A strict-correlation bound on the ground state of two electrons hopping on 9 sites of a kagome lattice

A finite lattice model has two spin-polarized electrons, at most one per site. Along two unit vectors at 60°, the sites are A (2,0), B (1,1), C (0,2), D (1,2), E (2,2), F (3,2), G (1,3), H (0,4), J (1,4):

    A
   B
  C D E F
     G
    H J

The Coulomb pair energy 60/r is rounded to w = 60, 35, 30, 23, 20, 17, 17 at squared distances r² = 1, 3, 4, 7, 9, 12, 13. A neutralizing background, −(2/9)Σ_j w_ij, gives the rounded site energies v = A −52, B −69, C −64, D −82, E −76, F −54, G −81, H −62, J −61. With n_i counting the particles on site i, the Hamiltonian is Ĥ = T + Σ v_i n_i + W, where W is the total repulsion and T hops with amplitude −t = −10 along the bonds AB, BC, BD, CD, DE, DG, EF, EG, GH, GJ, HJ. E₀ is its lowest eigenvalue.

Bounds are rounded outwards (lower ones down, upper ones up). Gaps come from the printed numbers.

The pair energies are
   B  C  D  E  F  G  H  J
A 60 30 35 30 23 23 17 17
B    60 60 35 23 30 23 20
C       60 30 20 35 30 23
D          60 30 60 35 30
E             60 60 30 35
F                35 23 30
G                   60 60
H                      60

Upper bounds. Without hopping, the best configuration (list of occupied sites) is BG, with repulsion 30 and site energy −150, so E₀ ≤ −120. A trial vector from diagonalizing 36 states gives E₀ ≤ −155.50, with ⟨n⟩ = A 0.07, B 0.46, C 0.20, D 0.27, E 0.13, F 0.01, G 0.45, H 0.19, J 0.22. Gaps are relative to the 35.50 that hopping gains.

Lower bounds. For any potential u, Ĥ = (T + Σ (v_i + u_i) n_i) + (W − Σ u_i n_i). The first part describes free fermions, and is at least the sum of its lowest filled levels, which are rounded down here. The second is classical, and is at least its minimum over the 36 configurations.
1. Take u = 0. The filled levels sum to −105.40 − 87.76 = −193.16. The classical minimum is 17, at AH (tied with AJ). So E₀ ≥ −176.16 (gap 58%).
2. Take u = −v, which leaves bare hopping. The filled levels sum to −28.96 − 18.56 = −47.52. The classical minimum is 30 − 150 = −120, at BG. So E₀ ≥ −167.52 (gap 34%).
3. Take the mean field of the trial occupations, Σ_{j≠i} w_ij ⟨n_j⟩, rounded and shifted: u = (6, 0, 18, 31, 22, 0, 12, 13, 7). The filled levels sum to −88.12 − 78.55 = −166.67. The classical minimum is 30 − 40 = −10, at CE. So E₀ ≥ −176.67 (gap 60%).
4. Maximize over u, which is Kohn–Sham theory with the strictly correlated functional, and round: u = (0, 7, 10, 20, 13, 3, 16, 8, 3). The filled levels sum to −90.50 − 77.50 = −168.00. The classical minimum is 23 − 16 = 7, at AG (tied with BG, CE, CF, DF, DH and DJ). So E₀ ≥ −161.00 (gap 15%).

Before u is rounded, mixtures of the free ground states and of the classical minima share one density, A 0.05, B 0.40, C 0.19, D 0.36, E 0.19, F 0.01, G 0.46, H 0.15, J 0.19 (uncertified). The determinant of the filled levels is itself a trial state, with energy at most −153.8. The gap of 5.50 has two sources: the trial vector lies 1.27 above step 4's sum of levels and 4.23 above its classical minimum. Eight of the vector's likeliest configurations are
configuration | repulsion W | Σu | W − Σu above its minimum | probability
BG | 30 | 23 | 0 | 0.231
CG | 35 | 26 | 2 | 0.094
BJ | 20 | 10 | 3 | 0.084
DG | 60 | 36 | 17 | 0.081
DJ | 30 | 23 | 0 | 0.076
BH | 23 | 15 | 1 | 0.073
DH | 35 | 28 | 0 | 0.063
BE | 35 | 20 | 8 | 0.054

Changing the hopping, with u optimized anew and each gap relative to that hopping's gain:
t | E₀ ≥, with u = 0 | E₀ ≥, best u | E₀ ≤ | gap
1 | −146.6 | −121.43 | −120.60 | 138%
3 | −150.1 | −129.00 | −125.43 | 66%
10 | −176.2 | −161.00 | −155.50 | 15%
30 | −268.4 | −255.23 | −249.48 | 4.4%
100 | −599.9 | −587.43 | −581.64 | 1.3%